Ground-space overlaps and the gap of a 5-state chain with a matrix-product ground state

On an infinite chain with the states |0⟩, |1⟩, |2⟩, |3⟩, |4⟩, Ω has amplitudes ⋯A(s₁)A(s₂)⋯, where
A(0) = [[2,0,−1], [0,0,0], [−1,0,1]]
A(1) = [[1,0,−1], [0,1,0], [1,0,1]]
A(2) = [[1,0,1], [0,0,0], [1,0,−1]]
A(3) = [[0,1,0], [1,0,1], [0,0,0]]
A(4) = [[0,1,0], [−1,0,1], [0,1,0]]
In H = Σhᵢ, each h projects 2 adjacent sites on the kernel of their density matrix in Ω. Bound the bulk gap Δ.

All bounds are rounded outwards (lower ones down, upper ones up). Percentages come from the printed bounds.

The entries of A(s₁)A(s₂) give the 2-site states that occur in Ω:
(1,1): 5|00⟩ + |01⟩ + |02⟩ + 3|10⟩ + |20⟩ + 2|21⟩ + 2|22⟩ + |33⟩ − |34⟩ + |43⟩ − |44⟩
(1,2): 2|03⟩ + |04⟩ + |13⟩ + |23⟩ + 2|24⟩ + |31⟩ + |41⟩
(1,3): −3|00⟩ − 3|01⟩ + 3|02⟩ − 2|10⟩ − 2|11⟩ + 2|12⟩ + |33⟩ + |34⟩ + |43⟩ + |44⟩
(2,1): |13⟩ − |14⟩ + |30⟩ + 2|31⟩ + 2|32⟩ − 3|40⟩
(2,2): |11⟩ + |33⟩ + 2|34⟩ − |43⟩
(2,3): |13⟩ + |14⟩ + 2|40⟩ + 2|41⟩ − 2|42⟩
(3,1): −3|00⟩ + |10⟩ + 2|11⟩ + 2|12⟩ + 3|20⟩ + |43⟩ − |44⟩
(3,2): −|03⟩ + |13⟩ + 2|14⟩ + |23⟩ + |41⟩
(3,3): 2|00⟩ + 2|01⟩ − 2|02⟩ − 2|20⟩ − 2|21⟩ + 2|22⟩ + |43⟩ + |44⟩
They span 9 of 25 dimensions. Products of length 2 span all 3×3 matrices and 3 sites have exactly 9 zero-energy states. So on any longer stretch those differ only by their end indices, and Ω is the infinite chain's only one.

Lower bounds. Let εₘ be the least nonzero level of m consecutive terms with open ends. Terms more than 1 apart commute, so their products are ≥ 0, and ‖h‖ ≤ 1. Squaring the block and adding its translates, as Knabe did, then gives Δ ≥ (mεₘ − 1)/(m − 1), which no length below makes positive. A semidefinite program also finds a γ for which H² − γH splits into positive m-term pieces and positive distant products, so Δ ≥ γ.
m | largest matrix | εₘ ≥ | unknowns in the program | γ | seconds
2 | 63 | 0.1325 | 72 | fails (≈ −0.19) | 0.1
3 | 313 | 0.1510 | 3422 | 0.199 | 18

The transfer map E(X) = ΣA(s)XA(s)ᵀ is [[6,−2,2,−2,3], [0,2,1,1,−3], [2,0,1,0,2], [0,1,1,2,−3], [3,−1,1,−1,3]] on X₁₁,X₁₃,X₂₂,X₃₁,X₃₃ and [[1,0,2,−1], [0,1,−1,2], [−1,1,1,1], [1,−1,1,1]] on X₁₂,X₂₁,X₂₃,X₃₂. From (x − 1)³(x − 2)(x² − x + 6)(x³ − 12x² + 24x + 3) = 0 its top eigenvalue is λ = 9.418, with left eigenvector L = [[1,0,−0.4639], [0,0.2434,0], [−0.4639,0,0.9770]] and right R = [[1,0,−0.2190], [0,0.3789,0], [−0.2190,0,0.5947]]. The next in modulus is 2.70, so the correlation length is 0.800.

Inner products of n-site ground states are entries of Eⁿ, here block by block:
E²: [[49,−21,13,−21,43], [−7,8,1,7,−16], [20,−6,7,−6,14], [−7,7,1,8,−16], [29,−12,8,−12,26]]; [[−2,3,3,0], [3,−2,0,3], [−1,1,−1,5], [1,−1,5,−1]]
E³: [[449,−204,112,−204,428], [−88,53,−14,52,−112], [176,−72,49,−72,152], [−88,52,−14,53,−112], [268,−120,68,−120,253]]; [[−5,6,−4,11], [6,−5,11,−4], [5,−5,1,7], [−5,5,7,1]]
They fix δ = ‖G_XY G_YZ − G_XYZ‖, where G projects on the zero-energy states of adjacent stretches X, Y, Z. Following Fannes, Nachtergaele and Werner, cover the chain by blocks XY of m terms, s = |X| = |Z| sites apart. Each is at least εₘ(1 − G), and those projectors add up to an operator with gap at least 1 − 2δ. Averaging over the s placements gives Δ ≥ (s/m)εₘ(1 − 2δ):
2+1+2 sites: δ ≤ 0.617, no bound
2+2+2 sites: δ ≤ 0.197, Δ ≥ (2/3)·0.1510·0.606 ≥ 0.0610
Nachtergaele's martingale method instead sorts an excitation by the leftmost site Z at which it leaves the ground space. If YZ has n sites and m terms, X is infinite and δ√n < 1, then Δ ≥ εₘ(1 − δ√n)²/m:
∞+2+1 sites: δ ≤ 0.225, δ√3 ≤ 0.39, Δ ≥ 0.1325·0.61²/2 ≥ 0.0246
∞+3+1 sites: δ ≤ 0.0594, δ√4 ≤ 0.119, Δ ≥ 0.1510·0.881²/3 ≥ 0.0390

One site has density matrix [[0.593,0.184,−0.120,0,0], [0.184,0.163,−0.038,0,0], [−0.120,−0.038,0.157,0,0], [0,0,0,0.037,0.006], [0,0,0,0.006,0.050]]. A single mode Σₓe^(ikx)(Oₓ − ⟨O⟩)Ω is orthogonal to Ω, so Δ is at most its energy f/S, where f and S are the Fourier sums over all x of ⟨O₀†HOₓ⟩ and of the connected Cₓ = ⟨O₀†Oₓ⟩. Cₓ and S come from unrounded values. The 9 best distinct bounds from the |s⟩⟨t|, with k the best multiple of π/2 or π/3 for each O:
O | ⟨O⟩ | C₀, C₁, C₂ | f | k | S | Δ ≤
|0⟩⟨0| | 0.593 | 0.241, 0.0795, 0.0173 | 0.282 + 0.0961 cos k | 0 | 0.447 | 0.846
|0⟩⟨1| | 0.184 | 0.129, 0.0233, −0.00465 | 0.156 + 0.0261 cos k | π/3 | 0.161 | 1.05
|0⟩⟨2| | −0.120 | 0.142, 0.0140, 0.0175 | 0.1551 − 0.02230 cos k | 0 | 0.2207 | 0.602
|1⟩⟨0| | 0.184 | 0.559, 0.0233, −0.00465 | 0.695 − 0.117 cos k | 0 | 0.590 | 0.980
|1⟩⟨3| | 0 | 0.0374, 0.00351, −0.0000677 | 0.0458 − 0.00206 cos k | 0 | 0.0433 | 1.02
|2⟩⟨0| | −0.120 | 0.578, 0.0140, 0.0175 | 0.597 − 0.150 cos k | 0 | 0.657 | 0.681
|3⟩⟨3| | 0.0374 | 0.0360, 0.00611, 0.00125 | 0.0423 + 0.00776 cos k | 0 | 0.0522 | 0.960
|4⟩⟨0| | 0 | 0.593, 0, 0.00137 | 0.680 − 0.0391 cos k | 0 | 0.595 | 1.08
|4⟩⟨4| | 0.0505 | 0.0479, 0.0103, 0.000671 | 0.05083 + 0.01781 cos k | 0 | 0.07067 | 0.972
Optimizing a plane wave of one tensor that replaces the A's on 1, 2, 3 sites (36, 180, 900 parameters, 7 s) gives Δ ≤ 0.235, 0.220, 0.219 at k = 0.

So 0.199 ≤ Δ ≤ 0.219, a width of 9.1% of the upper bound. Overlapping blocks reach 28% of the upper bound, and the martingale method 18%.